# What squares of pair operators can't prove: 6 electrons in 5 orbitals of propargyl alcohol with its C2–C3 bond stretched to 1.70 Å

Propargyl alcohol (C₃H₄O, SMILES C#CCO, with its heavy atoms numbered from the left), with its C2–C3 bond stretched from 1.45 to 1.70 Å. Bond lengths in Å: C1–C2 1.20. We keep 6 electrons in 5 localized RHF/cc-pVDZ orbitals, and freeze the other 24. Filled in the mean field: 1 = p(O), 2 = σ(C2–C3), 3 = π(C1–C2). Empty: 4 = σ*(C2–C3), 5 = π*(C1–C2).

H = Σ h_pq E_pq + ½ Σ (pq|rs) (E_pq E_rs − δ_qr E_ps), where E_pq = a†_p↑ a_q↑ + a†_p↓ a_q↓. It is defined by these rounded integrals, in units of 10 millihartree, with h_pq = h_qp and (pq|rs) = (qp|rs) = (rs|pq). Any others are zero.
h11 = −215, h22 = −256, h33 = −192, h44 = −185, h55 = −162, h12 = 3, h14 = −2, h23 = 1, h24 = −10, h25 = −1, h35 = 26
(11|11) = 76, (11|22) = 27, (11|33) = 17, (11|44) = 30, (11|55) = 18, (22|22) = 65, (22|33) = 36, (22|44) = 60, (22|55) = 40, (33|33) = 48, (33|44) = 33, (33|55) = 49, (44|44) = 62, (44|55) = 37, (55|55) = 52
(14|14) = 1, (23|23) = 2, (24|24) = 15, (25|25) = 3, (34|34) = 1, (35|35) = 13, (45|45) = 2
(11|14) = −5, (11|24) = −5, (11|35) = −3, (22|12) = 1, (22|14) = 3, (22|24) = 3, (22|35) = −12, (33|12) = 1, (33|14) = 1, (33|24) = 9, (44|14) = 3, (44|24) = −2, (44|35) = −10, (55|12) = 1, (55|14) = 2, (55|24) = 10, (55|35) = −1
(12|24) = 1, (14|35) = −1, (23|25) = −2, (23|34) = 1, (23|45) = −2, (24|35) = −4, (25|34) = −2, (25|45) = 3, (34|45) = −1

Proved bounds are rounded outwards, and gaps and percentages come from the printed numbers. Means, estimates and other approximate numbers below are rounded one at a time, so a list of them can miss its exact total in the last digit, and one that shows as zero may just be small.

A lower bound L on the lowest energy E of 6 electrons is proved by writing H − L as a sum of squares |A|² = A†A, plus terms that vanish for 6 electrons. Suppose that each A is a linear combination of annihilators and products of two annihilators, or is the adjoint of one. These are the D and Q conditions on the two-electron density matrix. How high can L be? It can't exceed the mean of H under any linear rule for taking means that gives 1 the mean 1, those vanishing terms the mean 0, and each such square a nonnegative mean, even if no state has those means. The aim is to build such a rule by hand, with as low an energy as possible, and then to find a square of another type that rules it out.

## How pairs couple

The mean-field determinant Φ = |22200⟩ has the energy −2·215 − 2·256 − 2·192 + 76 + 65 + 48 + 4·27 + 4·17 + 4·36 − 2·2 = −821. Let P_pp = a_p↓ a_p↑ and P_pq = a_q↓ a_p↑ + a_p↓ a_q↑ remove singlet pairs, and let R_pq = (√2 a_q↑ a_p↑, a_q↓ a_p↑ + a_q↑ a_p↓, √2 a_q↓ a_p↓) remove a triplet pair. Write P12 for P_pq with p = 1 and q = 2, and so on. Each of these operators with p ≠ q is √2 times a normalized one.

H moves a normalized pair from the filled orbitals i, j to the empty orbitals a, b with the amplitude (ia|jb) + (ib|ja) for a singlet and (ia|jb) − (ib|ja) for a triplet, except that each doubly occupied orbital brings a factor 1/√2. Where that factor occurs once, we use 0.7, which keeps the numbers rational and just shrinks that excitation by 1%.

| singlet from | to 44 | to 45 | to 55 |
| --- | --- | --- | --- |
| 11 | 1 | 0 | 0 |
| 12 | 0 | 0 | 0 |
| 13 | 0 | −1 | 0 |
| 22 | 15 | 0 | 3 |
| 23 | 0 | −6 | 0 |
| 33 | 1 | 0 | 13 |

| triplet from | to 45 |
| --- | --- |
| 12 | 0 |
| 13 | −1 |
| 23 | −2 |

## A density matrix that no state has

In a real state, each excitation with the amplitude t has to be paid for with a probability t² of being excited. But pair operators can't tell whether several excitations share the same probability. Choose some filled orbitals and as many empty ones, and let Ω be Φ with all the electrons of the first moved into the second. Match the pairs in the first set one-to-one with those in the second, singlets with singlets and triplets with triplets, and let χ be the sum of those pair excitations of Φ, each with the sign that lowers the energy. Then take means with
ρ = (|Φ⟩⟨Φ| + t |χ⟩⟨Φ| + t |Φ⟩⟨χ| + t² |Ω⟩⟨Ω|)/(1 + t²).
With two or more orbitals in each set, this isn't a positive operator. But if A removes two electrons, with the vectors of coefficients x on the chosen filled pairs and y on the chosen empty ones, then |AΦ| ≥ |x|, |AΩ| ≥ |y| and |⟨Aχ|AΦ⟩| ≤ |x||y|. So the mean of |A|² is at least (|x| − t|y|)²/(1 + t²) ≥ 0. The same holds if A adds two, with x and y exchanged, and operators that add or remove one electron don't see χ at all. With v = −⟨χ|H|Φ⟩, which is the sum of the sizes of the matched amplitudes with each triplet counted three times, and Δ for the energy of Ω above Φ, the mean of H lies (2tv − t²Δ)/(1 + t²) below that in Φ. The best t makes this √(Δ²/4 + v²) − Δ/2. Of the choices that empty just one orbital, the table has only the main ones.

| emptied | filled | v for the best matching | Δ | lowering |
| --- | --- | --- | --- | --- |
| 2 | 4 | 15 | 139 | 1.60 |
| 3 | 5 | 13 | 82 | 2.01 |
| 12 | 45 | 15 | 349 | 0.64 |
| 13 | 45 | 1 + 1 + 13 + 3·1 = 18 | 302 | 1.07 |
| 23 | 45 | 15 + 6 + 13 + 3·2 = 40 | 221 | 7.02 |

The best choice has Ω = |20022⟩ and
χ = (−P44†P22 + 0.5 P45†P23 − P55†P33 + 0.5 R45†·R23) Φ.
The best t is the unrounded lowering divided by v, so take t = 0.18. The mean of H is then −821 − 7.2396/1.0324 ≤ −828.01, and no proof from these squares can give a higher L.

For comparison, diagonalizing gives E ≈ −825.16, and solving the semidefinite program shows that the best such proof gives L ≈ −829.17 (both computed, not proved). So the true correlation energy is about 4.16, these squares allow 8.17, and ρ accounts for 71% of the difference.

## Looking for a square that it makes negative

The flaw in ρ is that one rare event, Ω, supports many excitations at once. An operator that undoes one electron's excitation can see that, because it meets every pair excitation that this electron is part of. So try squares of A + Σ c B, where A is E_ia, or the spin vector S_ia = ½ a_i† σ a_a with σ the Pauli matrices, and each B is an excitation E_bj or S_bj. Here i and j are among the orbitals that Ω empties, and a and b among those that it fills. Leaving out the factor 1/(1 + t²), the mean of |E_ia|² is 2t², from Ω, that of |E_bj|² is 2, from Φ, and that of E_ia†E_bj is t m, where m = ⟨χ|E_ai E_bj|Φ⟩. Different B have no cross terms. The best coefficients are therefore c = −t m/2, and leave (2 − Σ m²/2) t². For spin vectors, with m = ⟨χ|S_ai·S_bj|Φ⟩, each 2 becomes 1.5.

| A | m | lowest mean, divided by t² |
| --- | --- | --- |
| E24 | −2 with E42, 4 with E53 | −8.00 |
| E35 | 4 with E42, −2 with E53 | −8.00 |

The lowest mean is exactly zero for the other choices of A, which are E25, E34, S24, S25, S34 and S35.

So ρ fails the G condition. Take the square |E24 + 0.18 E42 − 0.36 E53|². Its values in Φ, between Φ and χ, and in Ω are 0.324, −1.8 and 2, so its mean is
(0.324 − 3.6 t + 2 t²)/(1 + t²) ≈ −0.25.
A square can't have a negative mean in any state, so no state, pure or mixed, has the one- and two-electron density matrices of ρ.

## What such squares add to the proof

A square can raise L only if it is negative under every rule that reaches L, and it stays useful in a tight proof only if it is nearly zero in the true ground state. These can pull apart, so beside each of the most negative ones, up to five in all, try the same operators with the coefficients that make it smallest in the ground state. The last column is the rise in the best L when that one square is allowed too (computed, not proved).

| operator to square | mean with ρ | mean in the ground state | rise in L |
| --- | --- | --- | --- |
| E24 + 0.18 E42 − 0.36 E53 | −0.251 | 0.220 | 0.18 |
| E24 + 0.11 E42 − 0.03 E53 | −0.031 | 0.000 | 1.09 |
| E35 − 0.36 E42 + 0.18 E53 | −0.251 | 0.217 | 0.17 |
| E35 − 0.03 E42 + 0.15 E53 | −0.038 | 0.003 | 0.84 |

## Result

It is proved that squares of pair operators alone can't give a bound above −828.01 for this Hamiltonian, which is about 29 millihartree below the computed E. With all the squares in the last table they would give about −827.47, and with every square of a one-electron operator (the full G condition) about −825.36.

# The same method for 6 electrons in 5 orbitals of propargyl alcohol with its C2–C3 bond stretched to 2.50 Å

Propargyl alcohol (C₃H₄O, SMILES C#CCO, with its heavy atoms numbered from the left), with its C2–C3 bond stretched from 1.45 to 2.50 Å. Bond lengths in Å: C1–C2 1.20. We keep 6 electrons in 5 localized RHF/cc-pVDZ orbitals, and freeze the other 24. Filled in the mean field: 1 = p(O), 2 = σ(C2–C3), 3 = π(C1–C2). Empty: 4 = σ*(C2–C3), 5 = π*(C1–C2).

H = Σ h_pq E_pq + ½ Σ (pq|rs) (E_pq E_rs − δ_qr E_ps), where E_pq = a†_p↑ a_q↑ + a†_p↓ a_q↓. It is defined by these rounded integrals, in units of 10 millihartree, with h_pq = h_qp and (pq|rs) = (qp|rs) = (rs|pq). Any others are zero.
h11 = −203, h22 = −205, h33 = −176, h44 = −169, h55 = −146, h12 = 1, h14 = 1, h23 = 1, h24 = −14, h25 = −1, h35 = 22
(11|11) = 74, (11|22) = 22, (11|33) = 14, (11|44) = 33, (11|55) = 14, (22|22) = 51, (22|33) = 33, (22|44) = 42, (22|55) = 37, (33|33) = 48, (33|44) = 24, (33|55) = 48, (44|44) = 51, (44|55) = 27, (55|55) = 52
(14|14) = 3, (23|23) = 2, (24|24) = 12, (25|25) = 4, (34|34) = 1, (35|35) = 13, (45|45) = 1
(11|14) = −9, (11|24) = −6, (11|35) = −2, (22|12) = 1, (22|14) = 3, (22|24) = 8, (22|35) = −10, (33|12) = 1, (33|14) = 2, (33|24) = 9, (44|12) = −1, (44|14) = 3, (44|24) = −6, (44|35) = −6, (55|12) = 1, (55|14) = 2, (55|24) = 11, (55|35) = −1
(12|24) = 2, (14|35) = −1, (23|25) = −2, (23|34) = 1, (23|45) = −1, (24|35) = −4, (25|34) = −1, (25|45) = 2, (34|45) = −1

A lower bound L on the lowest energy E of 6 electrons is proved by writing H − L as a sum of squares |A|² = A†A, plus terms that vanish for 6 electrons. Suppose that each A is a linear combination of annihilators and products of two annihilators, or is the adjoint of one.

## How pairs couple

The mean-field determinant Φ = |22200⟩ has the energy −2·203 − 2·205 − 2·176 + 74 + 51 + 48 + 4·22 + 4·14 + 4·33 − 2·2 = −723.

| singlet from | to 44 | to 45 | to 55 |
| --- | --- | --- | --- |
| 11 | 3 | 0 | 0 |
| 12 | 0 | 0 | 0 |
| 13 | 0 | −1 | 0 |
| 22 | 12 | 0 | 4 |
| 23 | 0 | −5 | 0 |
| 33 | 1 | 0 | 13 |

| triplet from | to 45 |
| --- | --- |
| 12 | 0 |
| 13 | −1 |
| 23 | −3 |

## A density matrix that no state has

Of the choices that empty just one orbital, the table has only the main ones.

| emptied | filled | v for the best matching | Δ | lowering |
| --- | --- | --- | --- | --- |
| 2 | 4 | 12 | 76 | 1.85 |
| 3 | 5 | 13 | 76 | 2.16 |
| 12 | 45 | 12 | 258 | 0.56 |
| 13 | 45 | 3 + 1 + 13 + 3·1 = 20 | 227 | 1.75 |
| 23 | 45 | 12 + 5 + 13 + 3·3 = 39 | 152 | 9.42 |

The best choice has Ω = |20022⟩ and
χ = (−P44†P22 + 0.5 P45†P23 − P55†P33 + 0.5 R45†·R23) Φ.
The best t is the unrounded lowering divided by v, so take t = 0.24. The mean of H is then −723 − 9.9648/1.0576 ≤ −732.42, and no proof from these squares can give a higher L.

For comparison, diagonalizing gives E ≈ −727.77, and solving the semidefinite program shows that the best such proof gives L ≈ −733.83 (both computed, not proved). So the true correlation energy is about 4.77, these squares allow 10.83, and ρ accounts for 77% of the difference.

## Looking for a square that it makes negative

| A | m | lowest mean, divided by t² |
| --- | --- | --- |
| E24 | −2 with E42, 4 with E53 | −8.00 |
| E35 | 4 with E42, −2 with E53 | −8.00 |

The lowest mean is exactly zero for the other choices of A, which are E25, E34, S24, S25, S34 and S35.

So ρ fails the G condition. Take the square |E24 + 0.24 E42 − 0.48 E53|². Its values in Φ, between Φ and χ, and in Ω are 0.576, −2.4 and 2, so its mean is
(0.576 − 4.8 t + 2 t²)/(1 + t²) ≈ −0.44.
A square can't have a negative mean in any state, so no state, pure or mixed, has the one- and two-electron density matrices of ρ.

## What such squares add to the proof

The last column is the rise in the best L when that one square is allowed too (computed, not proved).

| operator to square | mean with ρ | mean in the ground state | rise in L |
| --- | --- | --- | --- |
| E24 + 0.24 E42 − 0.48 E53 | −0.436 | 0.370 | 1.21 |
| E24 + 0.16 E42 − 0.06 E53 | −0.090 | 0.008 | 0.27 |
| E35 − 0.48 E42 + 0.24 E53 | −0.436 | 0.366 | 1.33 |
| E35 − 0.06 E42 + 0.16 E53 | −0.090 | 0.003 | 0.79 |

## Result

It is proved that squares of pair operators alone can't give a bound above −732.42 for this Hamiltonian, which is about 47 millihartree below the computed E. With all the squares in the last table they would give about −731.94, and with every square of a one-electron operator (the full G condition) about −728.06.

# The same method for 6 electrons in 5 orbitals of propargyl alcohol with its C2–C3 bond stretched to 3.75 Å

Propargyl alcohol (C₃H₄O, SMILES C#CCO, with its heavy atoms numbered from the left), with its C2–C3 bond stretched from 1.45 to 3.75 Å. Bond lengths in Å: C1–C2 1.20. We keep 6 electrons in 5 localized RHF/cc-pVDZ orbitals, and freeze the other 24. Filled in the mean field: 1 = p(O), 2 = σ(C2–C3), 3 = π(C1–C2). Empty: 4 = σ*(C2–C3), 5 = π*(C1–C2).

H = Σ h_pq E_pq + ½ Σ (pq|rs) (E_pq E_rs − δ_qr E_ps), where E_pq = a†_p↑ a_q↑ + a†_p↓ a_q↓. It is defined by these rounded integrals, in units of 10 millihartree, with h_pq = h_qp and (pq|rs) = (qp|rs) = (rs|pq). Any others are zero.
h11 = −191, h22 = −180, h33 = −163, h44 = −145, h55 = −134, h12 = −1, h14 = 6, h24 = −14, h35 = 19
(11|11) = 72, (11|22) = 17, (11|33) = 11, (11|44) = 36, (11|55) = 11, (22|22) = 48, (22|33) = 33, (22|44) = 28, (22|55) = 38, (33|33) = 47, (33|44) = 17, (33|55) = 48, (44|44) = 49, (44|55) = 18, (55|55) = 52
(14|14) = 5, (23|23) = 2, (24|24) = 9, (25|25) = 4, (35|35) = 13, (45|45) = 1
(11|12) = 1, (11|14) = −11, (11|24) = −7, (11|35) = −1, (22|12) = 1, (22|14) = 2, (22|24) = 10, (22|35) = −10, (33|12) = 1, (33|14) = 1, (33|24) = 9, (33|34) = −1, (33|35) = 1, (44|12) = −2, (44|14) = 3, (44|24) = −9, (44|34) = 1, (44|35) = −3, (55|12) = 1, (55|14) = 1, (55|24) = 11, (55|34) = −1, (55|35) = −1
(12|14) = −1, (12|24) = 2, (14|24) = −1, (23|25) = −3, (23|34) = 1, (23|45) = −1, (24|35) = −4, (25|34) = −1, (25|45) = 2

A lower bound L on the lowest energy E of 6 electrons is proved by writing H − L as a sum of squares |A|² = A†A, plus terms that vanish for 6 electrons. Suppose that each A is a linear combination of annihilators and products of two annihilators, or is the adjoint of one.

## How pairs couple

The mean-field determinant Φ = |22200⟩ has the energy −2·191 − 2·180 − 2·163 + 72 + 48 + 47 + 4·17 + 4·11 + 4·33 − 2·2 = −661.

| singlet from | to 44 | to 45 | to 55 |
| --- | --- | --- | --- |
| 11 | 5 | 0 | 0 |
| 12 | −1.4 | 0 | 0 |
| 13 | 0 | 0 | 0 |
| 22 | 9 | 0 | 4 |
| 23 | 0 | −5 | 0 |
| 33 | 0 | 0 | 13 |

| triplet from | to 45 |
| --- | --- |
| 12 | 0 |
| 13 | 0 |
| 23 | −3 |

## A density matrix that no state has

Of the choices that empty just one orbital, the table has only the main ones.

| emptied | filled | v for the best matching | Δ | lowering |
| --- | --- | --- | --- | --- |
| 2 | 4 | 9 | 77 | 1.04 |
| 3 | 5 | 13 | 79 | 2.08 |
| 12 | 45 | 5 + 4 = 9 | 229 | 0.35 |
| 13 | 45 | 5 + 13 = 18 | 200 | 1.61 |
| 23 | 45 | 9 + 5 + 13 + 3·3 = 36 | 142 | 8.61 |

The best choice has Ω = |20022⟩ and
χ = (−P44†P22 + 0.5 P45†P23 − P55†P33 + 0.5 R45†·R23) Φ.
The best t is the unrounded lowering divided by v, so take t = 0.24. The mean of H is then −661 − 9.1008/1.0576 ≤ −669.60, and no proof from these squares can give a higher L.

For comparison, diagonalizing gives E ≈ −666.04, and solving the semidefinite program shows that the best such proof gives L ≈ −674.08 (both computed, not proved). So the true correlation energy is about 5.04, these squares allow 13.08, and ρ accounts for 44% of the difference.

## Looking for a square that it makes negative

| A | m | lowest mean, divided by t² |
| --- | --- | --- |
| E24 | −2 with E42, 4 with E53 | −8.00 |
| E35 | 4 with E42, −2 with E53 | −8.00 |

The lowest mean is exactly zero for the other choices of A, which are E25, E34, S24, S25, S34 and S35.

So ρ fails the G condition. Take the square |E24 + 0.24 E42 − 0.48 E53|². Its values in Φ, between Φ and χ, and in Ω are 0.576, −2.4 and 2, so its mean is
(0.576 − 4.8 t + 2 t²)/(1 + t²) ≈ −0.44.
A square can't have a negative mean in any state, so no state, pure or mixed, has the one- and two-electron density matrices of ρ.

## What such squares add to the proof

The last column is the rise in the best L when that one square is allowed too (computed, not proved).

| operator to square | mean with ρ | mean in the ground state | rise in L |
| --- | --- | --- | --- |
| E24 + 0.24 E42 − 0.48 E53 | −0.436 | 0.402 | 0.85 |
| E24 + 0.17 E42 − 0.08 E53 | −0.124 | 0.081 | 0.00 |
| E35 − 0.48 E42 + 0.24 E53 | −0.436 | 0.335 | 1.69 |
| E35 − 0.08 E42 + 0.15 E53 | −0.118 | 0.013 | 0.14 |

## Result

It is proved that squares of pair operators alone can't give a bound above −669.60 for this Hamiltonian, which is about 36 millihartree below the computed E. With all the squares in the last table they would give about −672.39, and with every square of a one-electron operator (the full G condition) about −666.50.